Saturation field of competing exchange on a modulated kagome lattice, J = (1, 0.5, −1, 0.8)

Spins 1/2 sit on an infinite kagome lattice with a periodic pattern of couplings. Its 2D cell has twelve sites (A1 to A6, B1 to B6), and B3(−1,1) is B3 shifted by (−1,1) cells. Each cell's 24 bonds form four symmetry classes:
class 1, J₁ = 1: A1–B5, A2–B3(−1,1), A3–B2, A4–B4, A5–B1, A6–B6(1,−1) (making dimers)
class 2, J₂ = 0.5: B1–B2, B1–B3, B2–B3, B4–B5, B4–B6, B5–B6 (making triangles)
class 3, J₃ = −1: A1–B1, A2–B5, A3–B4, A4–B3(0,1), A5–B6(0,−1), A6–B2 (making dimers)
class 4, J₄ = 0.8: A1–A2, A1–A5, A2–A4(−1,0), A3–A4, A3–A6, A5–A6(−1,0) (making hexagons)
H = Σ J Sᵢ·Sⱼ − h Σ Sᶻᵢ counts each bond once, with ħ = 1. Bound h*, the least h at which the fully polarized state is a ground state.

Bounds are rounded outwards (lower ones down, upper ones up). Gaps come from the printed bounds.

Let p₁, p₂, p₃, p₄ average the singlet projector Π = 1/4 − S·S by class, and n average ν = 1/2 − Sᶻ. A cell's energy exceeds the polarized state's by −6p₁ − 3p₂ + 6p₃ − 4.8 p₄ + 12hn. Since 0 ≤ Πᵢⱼ ≤ νᵢ + νⱼ, and the antiferromagnetic couplings sum to 2.6 at A1 and 2 at B1, h* ≤ 2.6.

Give a magnon, or one flipped spin, the amplitudes u = 5, −5, −5, 5, −5, 5, 3, 3, −4, −3, −3, 4 on A1, A2, A3, A4, A5, A6, B1, B2, B3, B4, B5, B6, changing sign with each step along the second axis. A bond's Π is then (Δu)²/2, and by class Σ(Δu)² is 4 × 8² + 2 × 9² = 418, 4 × 7² = 196, 2 × 1² + 4 × 2² = 18 and 6 × 10² = 600. So h* ≥ (418 + 0.5 × 196 − 18 + 0.8 × 600)/(2 × 218) = 489/218 > 2.243.

This optimized state lies below the polarized one for h under its entry, by interval arithmetic.
state | h* ≥
one magnon, with Bloch phases (120°, −120°) per cell | 2.261
A search for compact bound states of two, three or four magnons found none that beats one magnon.

Spread the coefficients of −6p₁ − 3p₂ + 6p₃ − 4.8 p₄ + 12hn over a cluster to make an operator W, perhaps with added terms whose weights cancel over equivalent places. If W ≥ 0, then summing its symmetry copies shows that no state lies below the polarized one, so h* ≤ h. Here is one of 12 clusters tried with tuned weights, the best trade-off of bound and simplicity in its size range:
I, a class-1 bond with four of its five neighbours: A1, B5, B1, A5, B4, B6
The table has the best h at which a search by Newton's method certified each, to 0.001, with the number of free weights in brackets.
cluster | sites | equal weights | tuned weights | added pair terms | added three-site terms | gap relative to 2.261 | seconds
I | 6 | 2.553 | 2.262 (7) | 2.262 (13) | 2.262 (15) | 0.044% | 0.5

At h = 2.27, number the sites of I from 1 to 6 and share out these weights evenly:
Π, class 1, total −6: −3.13 over 1–2; −2.87 over 3–4
Π, class 2, total −3: −1 over 2–5; −1 over 2–6; −1 over 5–6
Π, class 3, total 6: 6 over 1–3
Π, class 4, total −4.8: −4.8 over 1–4
ν, A sites, total 13.62: 6.42 over 1; 7.2 over 4
ν, B sites, total 13.62: 5.45 over 2; 5.13 over 3; 1.52 over 5; 1.52 over 6
With 1 to 6 flipped spins, W's lowest levels are 0.019, 0.19, 2.1, 6.1, 14, 27. Interval Cholesky factorization proves W ≥ 0.019 outside the polarized state, where it vanishes, so h* ≤ 2.27. The table's 2.262 comes from a separate certificate at that h, with the weights tuned to seven decimals.

The best upper bound is the table's entry for I with tuned weights, whose certificate isn't printed. So 2.261 ≤ h* ≤ 2.262. The two sides are only 0.001 apart.